Exactly solvable pieces for the spin-1/2 Heisenberg model on a partly triangle-decorated lonsdaleite lattice, J = (1, 1, 1)

Spins 1/2 sit on the infinite lonsdaleite lattice with an extra site joined to both ends of each bond of one kind. Its 3D cell has six sites (A1 to A4, B1, B2), and A2(−1,0,0) is A2 shifted by (−1,0,0) cells. Each cell's twelve bonds form three symmetry classes:
class 1, J₁ = 1: A1–A2, A1–A2(−1,0,0), A1–A2(0,1,0), A3–A4(0,0,−1), A3–A4(1,0,−1), A3–A4(0,−1,−1) (original bonds, making sheets)
class 2, J₂ = 1: A1–A4, A2–A3 (original bonds, making dimers)
class 3, J₃ = 1: A1–B1, A2–B2, A3–B2, A4–B1 (making three-site paths)
H = Σ J Sᵢ·Sⱼ counts each bond once, with ħ = 1. Bound the ground-state energy per site, e.

Decimal bounds are rounded outwards (lower ones down, upper ones up). Gaps and percentages come from the printed numbers.

Let cₖ be the mean of ⟨S·S⟩ over class k. The classes have 1, 1/3 and 2/3 bonds per site, so e = c₁ + (1/3)c₂ + (2/3)c₃. An operator inequality on a small piece, averaged over its symmetry copies, constrains c₁, c₂ and c₃ in any state. Minimizing e under such constraints gives a lower bound. A piece's sites are numbered as listed, and a sum of spins shares its letter with its quantum number.

Single bonds allow −3/4 ≤ c₁, c₂, c₃ ≤ 1/4, so e ≥ −3/2, with the optimum c = (−3/4, −3/4, −3/4).

Stars.
(a) On the two-arm star {B1, A1, A4}, K = S₂+S₃ and T = S₁+K give S₁·K = (1/2)T(T+1) − (1/2)K(K+1) − 3/8, with minimum −1 at (K, T) = (1, 1/2) (next 0 at (0, 1/2), then 1/2 at (1, 3/2)). Its two bonds of class 3 give 2c₃ ≥ −1, which the last optimum's −3/2 violates.
(b) On the five-arm star {A1, A2, A4, B1, A2(−1,0,0), A2(0,1,0)}, K = S₂+…+S₆ and T = S₁+K give S₁·K = (1/2)T(T+1) − (1/2)K(K+1) − 3/8, with minimum −7/4 at (K, T) = (5/2, 2) (next −5/4 at (3/2, 1), then −3/4 at (1/2, 0)). Its bonds 1–2, 1–5, 1–6 (class 1), 1–3 (class 2) and 1–4 (class 3) give 3c₁ + c₂ + c₃ ≥ −7/4, which the last optimum's −15/4 violates.
By (a) and (b), e = (1/6)(2c₃) + (1/3)(3c₁ + c₂ + c₃) ≥ −1/6 − 7/12 = −3/4, now at c = (−1/4, −1/2, −1/2).

Simplices.
(c) On the triangle {A1, A4, B1}, T = S₁+S₂+S₃ gives S₁·S₂ + S₁·S₃ + S₂·S₃ = (1/2)T(T+1) − 9/8, with minimum −3/4 at T = 1/2 (next 3/4 at 3/2). Its bonds 1–2 (class 2) and 1–3, 2–3 (class 3) give c₂ + 2c₃ ≥ −3/4, which the last optimum's −3/2 violates.
The new optimum also rests on a piece of an earlier kind.
(d) On the three-arm star {A1, A2, A2(−1,0,0), A2(0,1,0)}, K = S₂+S₃+S₄ and T = S₁+K give S₁·K = (1/2)T(T+1) − (1/2)K(K+1) − 3/8, with minimum −5/4 at (K, T) = (3/2, 1) (next −3/4 at (1/2, 0), then 1/4 at (1/2, 1)). Its three bonds of class 1 give 3c₁ ≥ −5/4, which the last optimum's −3/4 satisfies.
By (d) and (c), e = (1/3)(3c₁) + (1/3)(c₂ + 2c₃) ≥ −5/12 − 1/4 = −2/3, now at c = (−5/12, −1/4, −1/4).

Pieces with weighted inner bonds.
(e) On the 6-site piece {A1, A2, A2(−1,0,0), A2(0,1,0), A4, B1}, K = S₅+S₆, L = S₂+S₃+S₄+K and T = S₁+L give 2S₁·L + S₅·S₆ = T(T+1) − L(L+1) + (1/2)K(K+1) − 3/2, with minimum −13/4 at (K, L, T) = (0, 3/2, 1) and (1, 5/2, 2) (next −9/4 at (0, 1/2, 0) and (1, 3/2, 1)). Its bonds 1–2, 1–3, 1–4 (class 1), 1–5 (class 2) and 1–6, 5–6 (class 3), counted with their weights, give 6c₁ + 2c₂ + 3c₃ ≥ −13/4, which the last optimum's −15/4 violates.
The new optimum also rests on a piece of an earlier kind.
(f) On the four-arm star {A1, A2, B1, A2(−1,0,0), A2(0,1,0)}, K = S₂+S₃+S₄+S₅ and T = S₁+K give S₁·K = (1/2)T(T+1) − (1/2)K(K+1) − 3/8, with minimum −3/2 at (K, T) = (2, 3/2) (next −1 at (1, 1/2), then 0 at (0, 1/2)). Its bonds 1–2, 1–4, 1–5 (class 1) and 1–3 (class 3) give 3c₁ + c₃ ≥ −3/2, which the last optimum's −3/2 just meets.
By (f), (c) and (e), e = (1/9)(3c₁ + c₃) + (1/9)(c₂ + 2c₃) + (1/9)(6c₁ + 2c₂ + 3c₃) ≥ −1/6 − 1/12 − 13/36 = −11/18, now at c = (−13/36, 1/12, −5/12).

Trial states give upper bounds.
Point the spins in a plane, with A1 at 0°, A2 at 180°, A3 at 60°, A4 at 240°, B1 at 120°, B2 at 300° in every cell. Then c₁ = (1/4)cos 180°, c₂ = (1/4)cos 120° and c₃ = (1/4)cos 120°, so e ≤ −3/8 = −0.375.
Put A2 and A4 down and A1, A3, B1 and B2 up in every cell. Then 6 of 6, 2 of 2 and 2 of 4 bonds are antiparallel, so c = (−1/4, −1/4, 0) and e ≤ −1/3 < −0.3333.
On each antiparallel bond, with i up and j down, now apply exp(−2iθ SˣᵢSʸⱼ), and write s = sin θ, u = cos θ. These gates commute, and a partner of spin S shortens a site's mean spin by u^(2S). Summing 2S over a site's partners gives m = 4 (A1, A3), 5 (A2, A4) and 1 (B1, B2). With g = uᵐ⁻¹, a gated bond's ⟨S·S⟩ is multiplied by gᵢgⱼ + s(gᵢ + gⱼ), and any other's by u^(2S) for each partner that its ends don't share:
  c₁ = −(1/4)u⁷ − (1/4)su³ − (1/4)su⁴
  c₂ = −(1/4)u⁷ − (1/4)su³ − (1/4)su⁴
  c₃ = (1/8)u³ − (1/8)u⁴ − (1/8)s − (1/8)su⁴
At s = 0.28, c ≈ (−0.30925, −0.30925, −0.06030) and e ≤ −0.4525.
Or isolate the bonds {A1, A2}, {A3, B2} and {A4, B1}, repeated in every cell. Rotation-averaged ground states make all other bonds vanish. So e ≤ (−3 × 3/4)/6 = −3/8 = −0.375.

Each row keeps the pieces above it, except in the last column. Gaps run from the exact fractions above to the −0.4525 of the gated state, relative to its magnitude.
pieces added | inequalities kept for these pieces (the strongest for each left side) | e ≥ | gap | e ≥ from these and single bonds
single bonds | 6 | −1.5000 | 231% | −1.5000
stars | 12 | −0.7500 | 66% | −0.7500
simplices | 1 | −0.6667 | 47% | −1.0000
pieces with weighted inner bonds | 8 | −0.6112 | 35% | −0.6667
The last column also rests on:
  for simplices, e = c₁ + (1/3)(c₂ + 2c₃) ≥ −3/4 − 1/4 = −1
  for pieces with weighted inner bonds, e = (1/6)c₃ + (1/6)(6c₁ + 2c₂ + 3c₃) ≥ −1/8 − 13/24 = −2/3
Of the inequalities kept in all rows together, 15 aren't printed above, as no bound in the table needs them.

So −0.6112 ≤ e ≤ −0.4525. The gated state leaves slack 0.5120 in (f), 0.3202 in (c) and 0.5951 in (e). Multiplied by 1/9, 1/9 and 1/9, that is 36%, 22% and 42% of the gap of 0.1587. With e ≤ −0.4525, the inequalities above force −0.417 ≤ c₁ ≤ −0.202; c₃ ≥ −0.500.

Varying J₂ alone also uses:
  3c₁ + c₂ ≥ −3/2, from equal weights on the four-arm star {A1, A2, A4, A2(−1,0,0), A2(0,1,0)}
The bound is then a broken line:
J₂ | optimal c | e ≥
0 to 1/2 | (−1/3, 1/4, −1/2) | −2/3 + (1/12)J₂
1/2 to 5/4 | (−13/36, 1/12, −5/12) | −23/36 + (1/36)J₂
5/4 to 2 | (−11/36, −7/12, −1/12) | −13/36 − (7/36)J₂